16 strictly correlated electrons in a dome-shaped cloud

In continuous three-dimensional space, 16 electrons have a density ρ ∝ √(1 − r²/4) for r < 2. Pairs at distance d repel with w = 1/√(d² + 1). V is the least mean repulsion of any plan, a joint distribution of the 16 positions with density ρ.

Bounds on V are rounded outwards (lower ones down, upper ones up), and percentages come from the printed numbers.

A first bound uses only ∫r²ρ = 16·2 = 32. As Σ_{i<j} d² = 16Σ|r_i|² − |Σr_i|², the mean d² of the 120 pairs is at most (2/15)·32 ≈ 4.27, and since w is falling and convex in d², V is at least 120 times w at that d²: V ≥ 52.2.

Upper bounds. The mean number N(r) within r is 1, 2, … at r = 0.673, 0.855, 0.985, 1.09, 1.18, 1.27, 1.34, 1.41, 1.48, 1.55, 1.61, 1.68, 1.74, 1.81, 1.88. Cut ρ into 1600 thin shells of equal weight, deal them into 100 equally likely configurations, optimize each one's angles and rotate it at random. Placing electrons at N(r) = t, 1 + t, 2 + t, … for 0 < t < 1 gives V ≤ 57.0067, the zigzag t, 2 − t, 2 + t, 4 − t, 4 + t, … gives 56.9898, and annealing the deal gives 56.9866 (8 s).

Lower bounds. Suppose w ≥ g = u(r) + u(r′) + Σ_{l≤L} K_l(r, r′) P_l(cos θ) at all radii and mutual angles θ, where each kernel K_l is positive semidefinite. Summed over all pairs and self-pairs, its term is a sum of squared multipole moments, which average at least those of ρ (zero for l > 0). So V ≥ 15∫ρu + ½∬ρρK₀ − ½Σ∫ρK_l(r, r). A semidefinite program finds g in 20 radial splines, and interval arithmetic checks it everywhere, lowering it slightly where needed. Gaps to the best plan are relative to its repulsion:
L | unknowns | V ≥ | gap | time | g at r = r′ = 1.4
0 | 210 | 42.7503 | 25% | 5 s | 0.336
1 | 420 | 54.1313 | 5.0% | 7 s | 0.450 + 0.162 cos θ
2 | 630 | 56.1239 | 1.5% | 6 s | 0.478 + 0.200 cos θ + 0.059 P₂
3 | 840 | 56.8268 | 0.28% | 7 s | 0.492 + 0.225 cos θ + 0.089 P₂ + 0.028 P₃
4 | 1050 | 56.9518 | 0.061% | 11 s | 0.497 + 0.233 cos θ + 0.101 P₂ + 0.038 P₃ + 0.010 P₄
6 | 1470 | 56.9669 | 0.035% | 16 s | 0.499 + 0.238 cos θ + 0.107 P₂ + 0.044 P₃ + 0.014 P₄ + 0.003 P₅
8 | 1890 | 56.9672 | 0.034% | 20 s | 0.499 + 0.238 cos θ + 0.107 P₂ + 0.044 P₃ + 0.014 P₄ + 0.003 P₅
Terms of g under 0.0005 in size are left out.

So 56.9672 ≤ V ≤ 56.9866. What follows is uncertified.

The bound's derivative approximates the Kantorovich potential v = δV/δρ; a trap −v would balance the repulsion. The last three columns are averages over the best plan, for an electron at r and for the count within r:
r | N(r) | ρ | v − v(1.9) | outward force | distance to nearest neighbour | count's variance
0.39 | 0.20 | 0.80 | 2.55 | 0.74 | 1.1 | 0.2
0.57 | 0.61 | 0.78 | 2.39 | 1.1 | 1.1 | 0.2
0.89 | 2.25 | 0.73 | 1.97 | 1.6 | 1.1 | 0.4
1.1 | 4.08 | 0.68 | 1.61 | 1.8 | 1.1 | 0.7
1.2 | 5.19 | 0.65 | 1.42 | 1.9 | 1.1 | 0.9
1.4 | 7.80 | 0.58 | 1.02 | 2.0 | 1.1 | 2.3
1.5 | 9.27 | 0.54 | 0.814 | 2.1 | 1.2 | 0.5
1.6 | 10.81 | 0.49 | 0.608 | 2.1 | 1.2 | 0.9
1.7 | 12.38 | 0.43 | 0.403 | 2.0 | 1.3 | 0.6
1.8 | 13.88 | 0.35 | 0.202 | 2.0 | 1.3 | 0.4
1.9 | 15.20 | 0.25 | 0 | 2.0 | 1.3 | 0.6

How closely the rounded series for g follow w at r = r′ = 1.4 (rounded and not yet lowered, they can slightly exceed it):
θ | w | L = 1 | L = 2 | L = 4 | L = 8
15° | 0.939 | 0.606 | 0.724 | 0.850 | 0.872
30° | 0.810 | 0.590 | 0.688 | 0.774 | 0.786
45° | 0.682 | 0.565 | 0.634 | 0.676 | 0.679
60° | 0.581 | 0.531 | 0.571 | 0.581 | 0.582
75° | 0.506 | 0.492 | 0.506 | 0.505 | 0.506
90° | 0.451 | 0.450 | 0.449 | 0.450 | 0.451
105° | 0.410 | 0.408 | 0.403 | 0.411 | 0.411
120° | 0.381 | 0.369 | 0.371 | 0.382 | 0.382
150° | 0.347 | 0.310 | 0.342 | 0.346 | 0.346
180° | 0.336 | 0.288 | 0.337 | 0.337 | 0.335

Each program's dual is a relaxed pair distribution. In any plan 16 + 2⟨Σ_{i<j} P_l(cos θ)⟩ is a mean square, but these distributions need to keep it nonnegative only for l ≤ L:
l | L = 1 | L = 2 | L = 4 | L = 8 | plan
1 | 0.2 | 0.1 | 0.04 | 0.04 | 0.1
2 | −100 | 0.8 | 0.7 | 0.6 | 0.6
3 | 39 | −94 | 1.5 | 2.3 | 2.0
4 | 97 | 102 | 1.4 | 0.8 | 1.1
5 | −11 | 9 | −20 | 0.7 | 2.1
6 | −45 | 72 | 83 | 47 | 45